A lower bound from overlapping impurity models for a 12-site piece of the triangular lattice in the Hubbard model

The sites, with one orbital each, lie on a triangular grid:

 1   2
   3   4   5
     6   7   8   9
      10      11  12

The 20 nearest-neighbour bonds are 1–2–3–4–5, 6–7–8–9, 11–12, 1–3, 2–4, 3–6, 4–6, 4–7, 5–7, 5–8, 6–10, 7–10, 8–11, 9–11 and 9–12. The Hamiltonian is H = −t Σ hᵢⱼ + Σ εᵢnᵢ + U Σ nᵢ↑nᵢ↓, where hᵢⱼ = Σσ (c†ᵢσ cⱼσ + h.c.) hops along a bond. Here t = 1 and U = 2, so energies are in units of t. The site energy εᵢ is 3 on site 4, and 0 elsewhere.

We bound E₀, the lowest energy of this finite lattice model with 11 electrons, by writing H as small impurity models plus free electrons.

Bounds are rounded outwards (lower ones down, upper ones up). Gaps and their percentages come from the printed numbers.

The one-electron levels are −3.367, −2.595, −1.877, −0.871, 0.341, 0.491, 0.898, 1, 1.364, 1.681, 1.922 and 4.013, so 11 free electrons leave an open shell, with one in the orbital at 0.491. The best determinant found gives −11.105 and a Lanczos vector of spin 1/2 over 731,808 determinants gives E₀ ≤ −11.656. The difference, 0.551, serves as the correlation energy.

Let P be the spin-summed density matrix of free electrons at a temperature τ. For τ = 1, the best of seven tried for single sites, the chemical potential is 0.10 and the occupations, each rounded from its full value, are 1.94, 1.87, 1.76, 1.45, 0.88, 0.81, 0.62, 0.58, 0.44, 0.34, 0.28 and 0.04. In P, site i is tied to just one other orbital, its bath fᵢ ∝ Σ Pᵢⱼcⱼ over j ≠ i. Since 2n↑n↓ = (n − 1)² + (n − 1), we take from H, for each site, the two-orbital piece (nᵢ − 1)² − vΣσ(c†ᵢσfᵢσ + h.c.) + a(nᵢ − 1) + b(Σσ f†ᵢσfᵢσ − 1), with fᵢ normalized. What remains has no interaction, and the lowest energies of all the parts add up to a lower bound, although the fᵢ overlap. A piece's lowest energy is taken over all electron numbers. Below, fᵢ is row i of 100P, rounded and without its smallest entries, for the first of the equivalent sites; v, a and b are tuned; and the slack is the piece's mean in the symmetry-averaged trial state less its bound.

sites | fᵢ ∝ | v | a | b | energy ≥ | slack
1 | 38c₂ + 35c₃ − 5c₆ − 4c₇ + 3c₄ − 2c₅ − 2c₁₀ | 0.46 | −0.34 | −0.37 | −0.5473 | 0.078
2 | 38c₁ + 38c₃ + 25c₄ − 5c₁₀ − 3c₆ − 2c₇ − 2c₈ | 0.51 | −0.29 | −0.45 | −0.6424 | 0.092
3 | 38c₂ + 35c₁ + 35c₆ + 27c₄ − 5c₁₀ − 4c₈ − 3c₇ − 2c₅ | 0.58 | −0.3 | −0.54 | −0.7731 | 0.093
4 | 27c₃ + 26c₆ + 25c₂ + 25c₅ + 25c₇ + 3c₁ + 3c₈ − 2c₉ − 2c₁₁ | 0.18 | 0.82 | −0.36 | −0.3748 | 0.069
5 | 37c₇ + 35c₈ + 25c₄ − 7c₁₀ − 5c₆ − 4c₉ − 4c₁₁ − 4c₁₂ − 2c₁ − 2c₃ | 0.48 | −0.45 | −0.38 | −0.5834 | 0.088
6 | 37c₁₀ + 35c₃ + 33c₇ + 26c₄ − 6c₈ − 5c₁ − 5c₅ − 3c₂ | 0.59 | −0.42 | −0.53 | −0.7851 | 0.081
7 | 37c₅ + 34c₁₀ + 33c₆ + 31c₈ + 25c₄ − 4c₁ − 3c₃ − 3c₉ − 3c₁₁ − 3c₁₂ − 2c₂ | 0.7 | −0.32 | −0.73 | −1.0185 | 0.062
8 | 35c₅ + 33c₉ + 33c₁₁ + 31c₇ − 6c₆ − 4c₃ − 4c₁₀ − 4c₁₂ + 3c₄ − 2c₂ | 0.65 | −0.37 | −0.62 | −0.9035 | 0.111
9, 11 | 37c₁₁ + 37c₁₂ + 33c₈ − 4c₅ − 3c₇ − 2c₄ | 0.49 | 0.01 | −0.49 | −0.6439 | 0.094
10 | 37c₆ + 34c₇ − 7c₅ − 5c₂ − 5c₃ − 4c₈ − 2c₁ | 0.42 | −0.46 | −0.31 | −0.4826 | 0.081
12 | 37c₉ + 37c₁₁ − 4c₅ − 4c₈ − 3c₇ | 0.44 | −0.36 | −0.34 | −0.5122 | 0.111

The 12 pieces add up to at least −7.9107. H's one-body matrix less theirs has eigenvalues e = −0.134, 0.168, 0.515, 0.580, 0.584, 0.586, 0.589, 0.757, 1.178, 1.392, 1.609 and 3.257, and the remainder is Σ e(n − 1) over those orbitals, plus Σεᵢ + (U/2)(11 − 12) = 2. With 11 electrons Σ e(n − 1) is at least −7.069, so E₀ ≥ 2 − 7.069 − 7.9107 = −12.9797. The 12 pieces' slacks add up to 1.054, which is 80% of the 1.3237 between this and the upper bound.

With P unrounded, τ sets how far the baths reach. A piece can also be a bond with its baths (orthogonalized to it and each other), any one-body terms and tuned shares of U. Each bound is found and verified in about 0.2 s for sites and 2.3 s for bonds, and gaps are shares of the correlation energy.

τ | neighbours' share of Σ Pᵢⱼ², i ≠ j | E₀ ≥ from 12 sites | gap | E₀ ≥ from 20 bonds | gap
0.1 | 84% | −13.259 | 291% | −12.226 | 103%
0.2 | 88% | −13.157 | 272% | −12.256 | 109%
0.3 | 90% | −13.070 | 257% | −12.272 | 112%
0.5 | 94% | −12.950 | 235% | −12.275 | 112%
0.7 | 96% | −12.912 | 228% | −12.283 | 114%
1 | 98% | −12.904 | 226% | −12.305 | 118%
2 | 99.8% | −13.062 | 255% | −12.380 | 131%

Without baths, the bounds and gaps are −15.901 (770%) for sites, −15.135 (631%) for bonds and −13.442 (324%) for triples. At best, −12.226 ≤ E₀ ≤ −11.656. At other U, the best of those temperatures give:

U | best determinant | E₀ ≤ | τ | E₀ ≥ from sites | gap | τ | E₀ ≥ from bonds | gap
0.5 | −14.9119 | −14.9516 | 0.1 | −15.2570 | 769% | 0.1 | −15.0355 | 211%
1 | −13.598 | −13.757 | 0.5 | −14.395 | 401% | 0.1 | −13.972 | 135%
4 | −7.229 | −8.501 | 1 | −10.982 | 195% | 1 | −9.816 | 103%
8 | −4.354 | −5.647 | 2 | −9.091 | 266% | 2 | −7.190 | 119%